Density-matrix bounds for the nitromethane radical anion (CH₃NO₂⁻) as the N–O1 bond stretches, (7e, 6o)

The model geometry is Cs, with these bond lengths in Å: C–N 1.45; each N–O 1.29; C–H1, C–H2 1.10; C–H3 1.11. Angles: O1–N–C 114°, H3–C–N 111°, H1–C–N 110°. Dihedrals: H3–C–N–O1 −75°, H1–C–N–O1 45°, H2–C–N–O1 165°. From there N–O1 is set to r = 1.1, 1.29, 1.5, 1.9 and 2.2 Å, the pieces moving rigidly. At each point H is the Coulomb Hamiltonian of 7 electrons in the 6 natural orbitals of a doublet CASSCF/cc-pVDZ solution, with 13 inner orbitals kept full. This finite model is defined by its integrals in double precision, and its lower bounds say nothing about the continuum.

Orbitals at 1.29 Å (main atomic weights):
1: π(N–O1); O1 2p 63%, N 2p 29%
2: σ(C–H3); H3 1s 44%, C 2p 42%
3: σ(N–O1); O1 2p 56%, N 2p 32%
4: π*(N–O); N 2p 47%, O1 2p 29%
5: σ*(N–O1); O1 2p 38%, N 2p 30%
6: σ*(C–H3); H3 1s 50%, C 2p 31%

E(r) is H's lowest doublet eigenvalue, in millihartree (mEh) from −243.645 hartree. The correlation energy will mean its depth below Φ, the high-spin determinant of these orbitals with most weight in that state. How do the lower bounds hold up along this path, and what do they prove about its shape?

Energy bounds are rounded outwards (lower ones down, upper ones up). The gaps and percentages that follow come from the printed numbers.

⟨H⟩ is linear in the one- and two-electron density matrices (the moments), so its minimum under conditions that every state obeys is a lower bound, here certified in interval arithmetic. The minimizing moments are called the optimum. With annihilators a, occupations n = a†a and their total N, ⟨B†B⟩ ≥ 0 for any linear combination B of monomials aa (D), a†a† (Q) or a†a (G). For aaa (T1) or a†aa (T2), the three-electron terms cancel in ⟨B†B + BB†⟩ ≥ 0. With S_z = S = 1/2, the sum rules are ⟨X(N↑ − 4)⟩ = ⟨X(N↓ − 3)⟩ = ⟨XS₊⟩ = 0 for X = 1 or a†a.

Full CI gives the trial state Ψ, which is numerically exact, so the gaps below are the lower bounds' own slack.
r | natural occupations | weight of Φ | correlation energy | E ≤
1.1 Å | 1.99 1.99 1.98 1.01 0.02 0.01 | 0.98 | 44.2 | 1.739
1.29 Å | 1.99 1.98 1.97 1.01 0.03 0.02 | 0.97 | 58.9 | −59.059
1.5 Å | 1.98 1.98 1.94 1.02 0.06 0.02 | 0.95 | 73.7 | −42.169
1.9 Å | 1.98 1.98 1.86 1.01 0.15 0.02 | 0.91 | 83.3 | 18.319
2.2 Å | 1.98 1.96 1.79 1.00 0.26 0.02 | 0.84 | 101 | 54.168

Lower bounds, with each gap as a share of the correlation energy:
r | DQ | DQG | DQG+T1 | DQG+T1+T2
1.1 Å | −53.1 (124%) | 1.075 (1.5%) | 1.520 (0.50%) | 1.733 (0.014%)
1.29 Å | −136.5 (131%) | −60.247 (2.0%) | −59.531 (0.80%) | −59.071 (0.020%)
1.5 Å | −154.4 (152%) | −44.67 (3.4%) | −42.759 (0.80%) | −42.188 (0.026%)
1.9 Å | −153.8 (207%) | 13.19 (6.2%) | 17.721 (0.72%) | 18.300 (0.023%)
2.2 Å | −216 (267%) | 37.99 (16%) | 47.79 (6.3%) | 53.617 (0.55%)
mean seconds | 0.9 | 1.5 | 2.7 | 17

Next is the DQG optimum, uncertified. An eigenvalue is the least value of a condition's mean square over B with coefficients of norm 1 (– if above −10⁻⁵).
r | DQG gap | largest difference from Ψ's occupations | T1 eigenvalue | T2 eigenvalue | gap closed by T1
1.1 Å | 0.664 | 0.0007 | −0.0011 | −0.0012 | 67%
1.29 Å | 1.188 | 0.0019 | −0.0016 | −0.0020 | 60%
1.5 Å | 2.501 | 0.0069 | −0.0047 | −0.0054 | 76%
1.9 Å | 5.129 | 0.026 | −0.021 | −0.021 | 88%
2.2 Å | 16.178 | 0.18 | −0.063 | −0.068 | 61%

At 1.29 Å, Ψ has the leading weights |222100⟩ 0.968, |121210⟩ 0.012, |220120⟩ 0.0088 (digits are occupations of that point's natural orbitals, in order). The DQG optimum violates T1, for example on orbitals 2 [σ(C–H3)], 4 [π*(N–O)] and 6 [σ*(C–H3)]. For B = a₆↑a₄↓a₂↓ (braces are anticommutators), {B†, B} = n₂↓n₄↓n₆↑ + (1−n₂↓)(1−n₄↓)(1−n₆↑) = 1 − n₂↓ − n₄↓ − n₆↑ + n₂↓n₄↓ + n₂↓n₆↑ + n₄↓n₆↑ has the mean 0.0004 in Ψ, but −0.0007 in that optimum. Alone, this inequality gives E ≥ −60.243, closing 0.3% of the gap.

That optimum also violates T2, for example on orbitals 1 [π(N–O1)] and 6 [σ*(C–H3)]. For B = a†₆↑a₆↓a₁↓, {B†, B} = n₁↓(1−n₆↑)n₆↓ + (1−n₁↓)n₆↑(1−n₆↓) = n₆↑ − n₁↓n₆↑ + n₁↓n₆↓ − n₆↑n₆↓ has the mean 0.0004 in Ψ, but −0.0006 in that optimum. Alone, this inequality gives E ≥ −60.244, closing 0.3% of the gap.

At 2.2 Å, where the DQG gap is largest in mEh, Ψ has the leading weights |222100⟩ 0.841, |220120⟩ 0.083, |212110⟩ 0.023. The DQG optimum violates T1, for example on orbitals 2 [O1 2p], 3 [σ(N–O1)], 4 [π*(N–O2)] and 5 [σ*(N–O1)]. Take B₁ = a₅↓a₅↑a₄↓, B₂ = a₅↓a₄↑a₂↓ and B₃ = a₅↓a₃↑a₂↓.
rounded mean of | Ψ | DQG
{B₁†, B₁} = n₄↓n₅↑n₅↓ + (1−n₄↓)(1−n₅↑)(1−n₅↓) = 1 − n₄↓ − n₅↑ − n₅↓ + n₄↓n₅↑ + n₄↓n₅↓ + n₅↑n₅↓ | 0.850 | 0.741
{B₂†, B₂} = n₂↓n₄↑n₅↓ + (1−n₂↓)(1−n₄↑)(1−n₅↓) | 0.100 | 0.122
{B₃†, B₃} = n₂↓n₃↑n₅↓ + (1−n₂↓)(1−n₃↑)(1−n₅↓) | 0.023 | 0.024
{B₁†, B₂} = [n₅↓ + (1−n₅↓)]a†₄↓a†₅↑a₄↑a₂↓ = a†₄↓a†₅↑a₄↑a₂↓ | 0.114 | 0.207
{B₁†, B₃} = [n₅↓ + (1−n₅↓)]a†₄↓a†₅↑a₃↑a₂↓ = a†₄↓a†₅↑a₃↑a₂↓ | −0.058 | −0.121
{B₂†, B₃} = [n₂↓n₅↓ − (1−n₂↓)(1−n₅↓)]a†₄↑a₃↑ = −(1 − n₂↓ − n₅↓)a†₄↑a₃↑ | 0.032 | 0.012
For B = B₁ − 2B₂ + 3B₃, the last column gives ⟨B†B + BB†⟩ = 0.741 + 4×0.122 + 9×0.024 − 4×0.207 − 6×0.121 − 12×0.012 = −0.253, against 0.269 in Ψ. Alone, this 3×3 block gives E ≥ 38.19, closing 1.2% of the gap.

That optimum also violates T2, for example on orbitals 2 [O1 2p], 3 [σ(N–O1)], 4 [π*(N–O2)] and 5 [σ*(N–O1)]. Take B₁ = a†₅↑a₃↓a₂↓, B₂ = a†₄↑a₄↓a₃↓ and B₃ = a†₃↑a₄↓a₃↓.
rounded mean of | Ψ | DQG
{B₁†, B₁} = n₂↓n₃↓(1−n₅↑) + (1−n₂↓)(1−n₃↓)n₅↑ = n₅↑ + n₂↓n₃↓ − n₂↓n₅↑ − n₃↓n₅↑ | 0.850 | 0.747
{B₂†, B₂} = n₃↓(1−n₄↑)n₄↓ + (1−n₃↓)n₄↑(1−n₄↓) | 0.100 | 0.125
{B₃†, B₃} = (1−n₃↑)n₃↓n₄↓ + n₃↑(1−n₃↓)(1−n₄↓) | 0.023 | 0.025
{B₁†, B₂} = [n₃↓ + (1−n₃↓)]a†₂↓a†₄↑a₅↑a₄↓ = a†₂↓a†₄↑a₅↑a₄↓ | 0.114 | 0.207
{B₁†, B₃} = [n₃↓ + (1−n₃↓)]a†₂↓a†₃↑a₅↑a₄↓ = a†₂↓a†₃↑a₅↑a₄↓ | −0.058 | −0.121
{B₂†, B₃} = −[n₃↓n₄↓ − (1−n₃↓)(1−n₄↓)]a†₃↑a₄↑ = (1 − n₃↓ − n₄↓)a†₃↑a₄↑ | 0.032 | 0.013
For B = B₁ − 2B₂ + 3B₃, the last column gives ⟨B†B + BB†⟩ = 0.747 + 4×0.125 + 9×0.025 − 4×0.207 − 6×0.121 − 12×0.013 = −0.238, against 0.269 in Ψ. Alone, this 3×3 block gives E ≥ 38.18, closing 1.2% of the gap.

One point's lower bound and another's upper bound enclose E(2.2 Å) − E(1.29 Å), which the trial energies put at 113.227.
conditions | at least | at most | width over that
DQG | 37.99 − (−59.059) = 97.049 | 54.168 − (−60.247) = 114.415 | 15%
DQG+T1 | 47.79 − (−59.059) = 106.849 | 54.168 − (−59.531) = 113.699 | 6.0%
DQG+T1+T2 | 53.617 − (−59.059) = 112.676 | 54.168 − (−59.071) = 113.239 | 0.50%
DQG proves that 1.29 Å is the lowest of these points in this orbital space, whereas DQ cannot rule out 1.5 Å, 1.9 Å or 2.2 Å.